Saturation field of competing exchange on the ruby lattice with centred triangles, J = (0.8, 1, −1)

Spins 1/2 sit on the infinite ruby lattice with centred triangles. Its 2D cell has eight sites (A1 to A6, B1, B2), and A6(0,1) is A6 shifted by (0,1) cells. Each cell's 18 bonds form three symmetry classes:
class 1, J₁ = 0.8: A1–A2, A1–A5, A2–A5, A3–A4, A3–A6, A4–A6 (making triangles)
class 2, J₂ = 1: A1–A3, A1–A6(0,1), A2–A3(1,0), A2–A4(0,1), A4–A5, A5–A6(1,0) (making hexagons)
class 3, J₃ = −1: A1–B2, A2–B2, A3–B1, A4–B1, A5–B2, A6–B1 (spokes, making three-arm stars)
H = Σ J Sᵢ·Sⱼ − h Σ Sᶻᵢ counts each bond once, with ħ = 1. Bound h*, the least h at which the fully polarized state is a ground state.

Bounds are rounded outwards (lower ones down, upper ones up), and a tiny safety margin can shift even round values. Gaps come from the printed bounds.

Let p₁, p₂, p₃ average the singlet projector Π = 1/4 − S·S by class, and n average ν = 1/2 − Sᶻ. A cell's energy exceeds the polarized state's by −4.8 p₁ − 6p₂ + 6p₃ + 8hn. Since 0 ≤ Πᵢⱼ ≤ νᵢ + νⱼ, and the antiferromagnetic couplings sum to 3.6 at A1 and 0 at B1, h* ≤ 3.6.

Give a magnon, or one flipped spin, the amplitudes u = −3, −3, 4, −3, 4, −3, 0, 0 on A1, A2, A3, A4, A5, A6, B1, B2, changing sign with each step along the second axis. A bond's Π is then (Δu)²/2, and by class Σ(Δu)² is 4 × 7² = 196, 2 × 6² + 4 × 7² = 268 and 4 × 3² + 2 × 4² = 68. So h* ≥ (0.8 × 196 + 268 − 68)/(2 × 68) = 223/85 > 2.623.

This optimized state lies below the polarized one for h under its entry, by interval arithmetic.
state | h* ≥
one magnon, with Bloch phases (120°, −120°) per cell | 2.699
A search for compact bound states of two, three or four magnons found none that beats one magnon.

Spread the coefficients of −4.8 p₁ − 6p₂ + 6p₃ + 8hn over a cluster to make an operator W, perhaps with added terms whose weights cancel over equivalent places. If W ≥ 0, then summing its symmetry copies shows that no state lies below the polarized one, so h* ≤ h. Here is one of 12 clusters tried with tuned weights, the best trade-off of bound and simplicity in its size range:
I, A1 with three of its five neighbours and three further sites: A1, B2, A2, A5, A3(1,0), A6(1,0), B1(1,0)
The table has the best h at which a search by Newton's method certified each, to 0.001, with the number of free weights in brackets.
cluster | sites | equal weights | tuned weights | added pair terms | added three-site terms | gap relative to 2.699 | seconds
I | 7 | 3.275 | 2.701 (7) | 2.701 (17) | 2.701 (44) | 0.074% | 0.8

At h = 2.71, number the sites of I from 1 to 7 and share out these weights evenly:
Π, class 1, total −4.8: −3.2 over 1–3, 1–4; −1.6 over 3–4; 0 over 5–6
Π, class 2, total −6: −6 over 3–5, 4–6
Π, class 3, total 6: 2 over 1–2; 4 over 2–3, 2–4; 0 over 5–7, 6–7
ν, A sites, total 16.26: 1.4 over 1; 8.86 over 3, 4; 6 over 5, 6
ν, B sites, total 5.42: 2.62 over 2; 2.8 over 7
With 1 to 6 flipped spins, W's lowest levels are 0.0075, 0.48, 2.0, 4.7, 7.5, 14, and no other sector of flipped spins goes below the least of them. Interval Cholesky factorization proves W ≥ 0.0074 outside the polarized state, where it vanishes, so h* ≤ 2.71. The table's 2.701 comes from a separate certificate at that h, with the weights tuned to seven decimals.

The best upper bound is the table's entry for I with tuned weights, whose certificate isn't printed. So 2.699 ≤ h* ≤ 2.701. The two sides are only 0.002 apart.